A Delsarte–Yudin test of an eigenspace embedding of the block graph of a Steiner system S(2, 3, 21) as a ground state of 1/r² on S¹⁹

N = 70 classical particles lie on the unit sphere in ℝ²⁰, and r is the chord between two. The energy E sums 1/r² over all 2415 pairs, and E₀ is its minimum. The candidate is the vertices of the block graph of a Steiner system S(2, 3, 21), which is distance-regular with intersection array {27, 14; 1, 9}, projected on the eigenspace 6 of its adjacency matrix and normalized.

Bounds are rounded outwards (lower ones down, upper ones up). Unlike other decimals, differences from a bound (also as percentages) use its printed value.

A vertex has 27, 42 others at graph distances 1, 2. The eigenvalue equation for the inner products t_i at distance i reads 27t₁ = 6, 1 + 12t₁ + 14t₂ = 6t₁, so they are 2/9, −1/6. Their squares sum to 7/2 over all vertices, which confirms the dimension 70/(7/2) = 20.

With t = x·y = 1 − r²/2, a pair has f(t) = 1/(2 − 2t). The zonal polynomials of S¹⁹ are P₁ = t, P₂ = (20t² − 1)/19, P₃ = (22t³ − 3t)/19, P₄ = (176t⁴ − 44t² + 1)/133, … Decimals are calculated from unrounded values, and then rounded.
t | partners n | f | P₂ | P₃ | P₄
−1/6 | 42 | 3/7 | −4/171 | 43/2052 | −1/1539
2/9 | 27 | 9/14 | −1/1539 | −310/13851 | −697/124659
So E/N = ½ Σ n f = 495/28. The candidate's structure factors S_k = 1 + Σ n P_k are S₁ = 0, S₂ = 0, S₃ = 1309/1026, S₄ = 3794/4617, so it's a 2-design. Any configuration's S_k are sums of squares, and for h = Σ c_k P_k,
2E/N = 70c₀ − h(1) + Σ n (f − h) + Σ_(k≥1) c_k S_k.
A bound needs h ≤ f and c₁, c₂, … ≥ 0.

Interpolating f at its own −1/6, −1/6, 2/9, 2/9 gives Newton coefficients 3/7, 18/49, 162/343, 1458/2401, and h = 12633/24010 + (30609/52822) P₁ + (6156/12005) P₂ + (13851/26411) P₃. It proves E₀/N ≥ 17.344, and misses the candidate by (c₃S₃)/2 ≈ 0.335.

In an ideal 3-design, the 69 partners would have Σt = −1, Σt² = 5/2, Σt³ = −1. Gauss quadrature puts them at the roots of 98t² + 38t − 3, that is at −0.455, 0.0673, with weights 10.8, 58.2. Let h touch f nearby. The divided differences of f at −1/2, −1/2, 0, 0 are
order 0: 1/3, 1/3, 1/2, 1/2
order 1: 2/9, 1/3, 1/2
order 2: 2/9, 1/3
order 3: 2/9
Newton's products expand as
t + 1/2 = 1/2 + P₁
(t + 1/2)² = 3/10 + P₁ + (19/20) P₂
(t + 1/2)²t = 1/20 + (17/44) P₁ + (19/20) P₂ + (19/22) P₃
So h = 47/90 + (35/66) P₁ + (19/45) P₂ + (19/99) P₃. The slack f − h = (2/9)(t + 1/2)²t²/(1 − t) is nonnegative on [−1, 1). Hence E₀/N ≥ (70c₀ − h(1))/2 = (70 × 47/90 − 5/3)/2, and
17.444 ≤ E₀/N ≤ 17.679.

These bounds differ by 0.235, which is 40% of the 0.586 saved over random positions. Of the slack, 5.3% comes from t = −1/6, 42.4% from t = 2/9 and 52.3% from S₃. The candidate is not a ground state: numerical descent reaches a verified E/N ≤ 17.481, which is below the candidate's E/N by 0.198, or 84% of the gap. So 17.444 ≤ E₀/N ≤ 17.481.

Lower degrees give 17.00 (degree 1, contacts at −0.014) and 17.31 (degree 2, contacts at −1, 0.022).